The equation of state of the extended Hubbard model on a chain with four-rings and four sites per cell

Spin-½ electrons move on an infinite one-dimensional lattice with sites A, B, C and D in each cell. Each cell's bonds, with the far end's cell offset in brackets, are of four types:
  α: A–C
  β: B–C, A–B(1)
  γ: B–D
  δ: A–A(1), C–C(1)
Coordination numbers are 4 for A and C, 3 for B, and 1 for D.

  H = Σ_bonds [−t T_ij + V n_i n_j] + Σ_sites U d_i,

with T_ij = Σ_σ (c†_iσ c_jσ + h.c.), n_i = n_i↑ + n_i↓ and d_i = n_i↑ n_i↓. Here t = 1, V = 3 and U = 5. Let e(n) be the ground-state energy per site at n electrons per site. What do bounds on it prove about the chemical potential, the charge gap at n = 5/4 and phase separation?

Bounds are rounded outwards (lower ones down, upper ones up), and the lines' intercepts down; a tiny safety margin can shift even round values. Percentages come from the printed numbers.

Lower bounds come from Anderson's argument. In a symmetry-averaged state equivalent terms have equal means, so one cell of H − μ Σ n_i has the same mean as any cluster operator h with the same total coefficient for each type of term. That mean is at least the lowest level of h over all particle numbers, or the sum of these if several clusters share h. The equivalent sites are A ~ C. The coefficients are optimized on the sites A0 C0 B1 C1 (I) and A0 B1 C1 D1 (II), and then on A0 A1 C1 A2 B2 C2 D2 C3, there with T_ij and S_i·S_j allowed on further pairs (S_i the spin at i), in 6 s a point. Sites are named by position, so B1 is site B of cell 1. Upper bounds are from matrix-product states of bond dimension up to 56. The gap between the two is given relative to the energy that the upper bound gains over uncorrelated sites, filled at random so as to minimize just the on-site terms.

At n = 5/4, with sites numbered from 1 as listed, the coefficients on four sites, at μ = 16.79, round to
  h on I = −T_12 − 0.7 T_13 − 1.3 T_34 − 2 T_24 + 3.93 d_1 + 3.17 d_2 + 2.9 d_4 + 5.12 d_3 + 3 n_1 n_2 + 0.46 n_1 n_3 + 5.54 n_3 n_4 + 6 n_2 n_4 − 6.92 n_1 − 11.78 n_2 − 14.88 n_4 − 10.73 n_3.
  h on II = −T_24 − 0.12 d_2 + 5 d_4 + 3 n_2 n_4 − 6.06 n_2 − 16.79 n_4.
With 0, 1, 2, … electrons the lowest levels are about 0.00, −16.15, −28.67, −35.27, −38.345, −38.342, −34.98, −26.16, −13.50 on I; 0.00, −16.88, −28.806, −28.813, −28.820, −28.820, −28.820, −28.820, −28.820 on II. The proved minima give e ≥ [−38.3448 − 28.8201 + 16.79 × 5]/4 ≥ 4.196. A separate certificate, not shown, has less rounded coefficients, and its own minima over all particle numbers give 4.198.

The table's other lower bounds, including all those on 8 sites, come from separate certificates that are not shown. Unless stated otherwise, what follows uses the better lower bound in each row. Each certificate holds at every density, as a line of slope μ below e(n).
n | lower bound, 4 sites | lower bound, 8 sites | upper bound | uncorrelated sites | gap | the better bound's line
1/8 | −0.451 | −0.414 | −0.368 | 0.070 | 11% | −0.144 − 2.166n
1/4 | −0.751 | −0.611 | −0.516 | 0.281 | 12% | −0.444 − 0.669n
1/2 | −0.775 | −0.467 | −0.355 | 1.125 | 7.6% | −1.655 + 2.376n
3/4 | 0.073 | 0.463 | 0.557 | 2.531 | 4.8% | −3.311 + 5.031n
1 | 1.586 | 1.837 | 1.893 | 4.500 | 2.1% | −5.943 + 7.78n
5/4 | 4.198 | 4.407 | 4.413 | 8.281 | 0.16% | −13.593 + 14.4n
3/2 | 9.134 | 9.417 | 9.543 | 12.625 | 4.1% | −24.851 + 22.845n
13/8 | 11.924 | 12.341 | 12.467 | 15.008 | 5.0% | −26.271 + 23.761n
7/4 | 15.232 | 15.452 | 15.546 | 17.531 | 4.7% | −30.726 + 26.387n
Exactly, e(0) = 0 and e(2) = 23.

Since e is convex, its slopes on either side of n lie between those of any chords to a lower and a higher density. The best chords give:
  n = 1/8: μ ≥ (−0.414 − 0)/0.125 ≥ −3.32 and μ ≤ (−0.516 + 0.414)/0.125 ≤ −0.81
  n = 1/4: μ ≥ (−0.611 + 0.368)/0.125 ≥ −1.95 and μ ≤ (−0.355 + 0.611)/0.25 ≤ 1.03
  n = 1/2: μ ≥ (−0.467 + 0.516)/0.25 ≥ 0.19 and μ ≤ (0.557 + 0.467)/0.25 ≤ 4.10
  n = 3/4: μ ≥ (0.463 + 0.355)/0.25 ≥ 3.27 and μ ≤ (1.893 − 0.463)/0.25 ≤ 5.72
  n = 1: μ ≥ (1.837 − 0.557)/0.25 ≥ 5.12 and μ ≤ (4.413 − 1.837)/0.25 ≤ 10.31
  n = 5/4: μ ≥ (4.407 − 1.893)/0.25 ≥ 10.05 and μ ≤ (9.543 − 4.407)/0.25 ≤ 20.55
  n = 3/2: μ ≥ (9.417 − 4.413)/0.25 ≥ 20.01 and μ ≤ (12.467 − 9.417)/0.125 ≤ 24.40
  n = 13/8: μ ≥ (12.341 − 9.543)/0.125 ≥ 22.38 and μ ≤ (15.546 − 12.341)/0.125 ≤ 25.64
  n = 7/4: μ ≥ (15.452 − 12.467)/0.125 ≥ 23.88 and μ ≤ (23 − 15.452)/0.25 ≤ 30.20
The charge gap at n = 5/4, the jump of the slope, is at most 20.55 − 10.05 = 10.5. Chords cannot show that it is positive.

If two densities coexist, e is linear between them. That rules out these pairs, and any that enclose them:
  0 and 1/4: mixed with weights 1/2 and 1/2, they have energy at least −0.306, but e(1/8) ≤ −0.368;
  1/8 and 1/2: mixed with weights 2/3 and 1/3, they have energy at least −0.432, but e(1/4) ≤ −0.516;
  1/4 and 3/4: mixed with weights 1/2 and 1/2, they have energy at least −0.074, but e(1/2) ≤ −0.355;
  1/2 and 1: mixed with weights 1/2 and 1/2, they have energy at least 0.685, but e(3/4) ≤ 0.557;
  3/4 and 5/4: mixed with weights 1/2 and 1/2, they have energy at least 2.435, but e(1) ≤ 1.893;
  1 and 3/2: mixed with weights 1/2 and 1/2, they have energy at least 5.627, but e(5/4) ≤ 4.413;
  5/4 and 13/8: mixed with weights 1/3 and 2/3, they have energy at least 9.696, but e(3/2) ≤ 9.543;
  13/8 and 2: mixed with weights 2/3 and 1/3, they have energy at least 15.894, but e(7/4) ≤ 15.546.

At a given μ the density minimizes e − μn. A line a + sn and a trial value Φ of e − μn then require a + (s − μ)n ≤ Φ.
  At μ = 3.5 the state with n = 1/2 reaches −2.105, so n ≥ (−2.105 + 1.655)/(2.376 − 3.5) ≥ 0.40 and n ≤ (−2.105 + 3.311)/(5.031 − 3.5) ≤ 0.79.
  At μ = 9.5 the state with n = 1 reaches −7.607, so n ≥ (−7.607 + 5.943)/(7.78 − 9.5) ≥ 0.96 and n ≤ (−7.607 + 13.593)/(14.4 − 9.5) ≤ 1.23.
  At μ = 15 the state with n = 5/4 reaches −14.337, so n ≥ (−14.337 + 13.593)/(14.4 − 15) ≥ 1.24 and n ≤ (−14.337 + 24.851)/(22.845 − 15) ≤ 1.35.
  At μ = 20.5 the state with n = 5/4 reaches −21.212, so n ≥ (−21.212 + 13.593)/(14.4 − 20.5) ≥ 1.24 and n ≤ (−21.212 + 26.271)/(23.761 − 20.5) ≤ 1.56.